Stability against breakup of charges (+3, −2, +3, −2, −2) of masses (10, 5, 3, 1.5, 1)

Five point charges move in continuous three-dimensional space, with H = Σ pᵢ²/2mᵢ + Σᵢ<ⱼ qᵢqⱼ/rᵢⱼ and ħ = 1. Particles 1 to 5 have charges +3, −2, +3, −2, −2 and masses 10, 5, 3, 1.5, 1. E is the bottom of the spectrum, at zero total momentum. Labels such as 12 name groups of particles. Is there a bound state, and by how much?

All bounds are rounded outwards (lower ones down, upper ones up). Percentages come from the printed numbers and, except the first trial function's, are rounded down.

By the HVZ theorem the continuum starts at the lowest breakup into two fragments. A trial energy proves binding only against lower bounds on those. A fragment with no attraction counts as 0, and a pair with attraction −g/r and ν = 1/mᵢ + 1/mⱼ has −g²/(2ν). Triples are bounded below by a verified local energy (Barta) or by their pairs, and quadruples by a splitting into triples. Upper bounds come from Gaussians or from their own breakups. Rounded outwards:
12: g = 6, ν = 0.3, energy −60
14: g = 6, ν = 23/30, energy [−23.479, −23.478]
15: g = 6, ν = 1.1, energy [−16.364, −16.363]
23: g = 6, ν = 8/15, energy −33.75
34: g = 6, ν = 1, energy −18
35: g = 6, ν = 4/3, energy −13.5
123: [−60.088, −60.000], not shown to be below its pair 12
124: [−63.326, −63.161], at least 5.2% below its pair 12
125: [−62.168, −62.006], at least 3.3% below its pair 12
134: [−23.519, −23.478], not shown to be below its pair 14
135: [−16.388, −16.363], not shown to be below its pair 15
145: [−26.819, −26.687], at least 13% below its pair 14
234: [−36.900, −36.816], at least 9.0% below its pair 23
235: [−35.798, −35.714], at least 5.8% below its pair 23
345: [−20.891, −20.840], at least 15% below its pair 34
1234: [−78.744, −78.000]
1235: [−74.013, −73.500]
1245: [−63.698, −63.161]
1345: [−39.768, −36.978]
2345: [−37.456, −36.816]

The breakups are:
fragments | their charges | energy
345 + 12 | −1, +1 | [−80.891, −80.840]
125 + 34 | −1, +1 | [−80.168, −80.006]
1234 + 5 | +2, −2 | [−78.744, −78.000]
124 + 35 | −1, +1 | [−76.826, −76.661]
1235 + 4 | +2, −2 | [−74.013, −73.500]
1245 + 3 | −3, +3 | [−63.698, −63.161]
145 + 23 | −1, +1 | [−60.569, −60.437]
123 + 45 | +4, −4 | [−60.088, −60.000]
235 + 14 | −1, +1 | [−59.277, −59.192]
234 + 15 | −1, +1 | [−53.264, −53.179]
1345 + 2 | +2, −2 | [−39.768, −36.978]
2345 + 1 | −3, +3 | [−37.456, −36.816]
134 + 25 | +4, −4 | [−23.519, −23.478]
135 + 24 | +4, −4 | [−16.388, −16.363]
245 + 13 | −6, +6 | 0
The lowest is 345 + 12. If the lowest breakup has oppositely charged fragments, their 1/r tail binds them. Here every breakup is of that type. So the system is bound whatever a trial function gives.

A first trial function is exp(−Σ aᵢⱼrᵢⱼ²), with a₁₂ = 110, a₁₄ = 0.21, a₁₅ = 0.73, a₂₃ = 0.24, a₃₄ = 9.8, a₃₅ = 0.71 and the rest zero. Its kinetic energy is (3/2)Σaν ≈ (3/2)(110 × 0.3 + 0.21 × 23/30 + 0.73 × 1.1 + 0.24 × 8/15 + 9.8 × 1 + 0.71 × 4/3) ≈ 67.3. Each ⟨1/r⟩ is √(8/(πΩ)), where Ω is the pair's resistance in a network of conductances aᵢⱼ: Ω₁₂ = 0.009077, Ω₁₃ = 1.242, Ω₁₄ = 1.291, Ω₁₅ = 0.9964, Ω₂₃ = 1.246, Ω₂₄ = 1.294, Ω₂₅ = 1.003, Ω₃₄ = 0.1004, Ω₃₅ = 1.014, Ω₄₅ = 1.088. The potential energy is −6 × 16.75 + 9 × 1.432 − 6 × 1.404 − 6 × 1.599 − 6 × 1.430 + 4 × 1.403 + 4 × 1.593 − 6 × 5.036 − 6 × 1.585 + 4 × 1.530 ≈ −135.8. The total, about −68.5, is 15% short of −80.891.

Sums of such Gaussians, with every aᵢⱼ locally optimized as a random search adds terms, under a growing cap on their widths, give in ball arithmetic the upper bounds U. Margins are relative, and rounded down.
Gaussians | U | margin below −80.891 | below −80.840 (no proof) | seconds
1 | −68.5 | −15.4% | −15.3% | 0.03
4 | −79.2 | −2.10% | −2.03% | 0.1
12 | −81.1 | 0.258% | 0.321% | 0.7
35 | −82.021 | 1.39% | 1.46% | 1.9
100 | −82.333 | 1.78% | 1.84% | 5.0
300 | −82.403 | 1.86% | 1.93% | 23

U first passes −80.891 with 12 Gaussians. The system is bound, by at least 1.51. A separate splitting of H into triples gives E ≥ −98.62, so the binding energy is at most 17.8.

In the last trial state (⟨1/r⟩ is rounded so as to raise the energy, and ⟨r⟩ is uncertified):
pairs | qᵢqⱼ | ⟨1/r⟩ | ⟨r⟩ | ⟨r⟩ of the pair alone
12 | −6 | 19.788 | 0.0762 | 0.0750
13 | +9 | 2.1212 | 0.607 | –
14 | −6 | 2.4114 | 0.605 | 0.192
15 | −6 | 2.3358 | 0.617 | 0.275
23 | −6 | 2.1881 | 0.607 | 0.133
24 | +4 | 2.3249 | 0.608 | –
25 | +4 | 2.2704 | 0.621 | –
34 | −6 | 5.3464 | 0.292 | 0.250
35 | −6 | 3.1453 | 0.506 | 0.333
45 | +4 | 2.2544 | 0.595 | –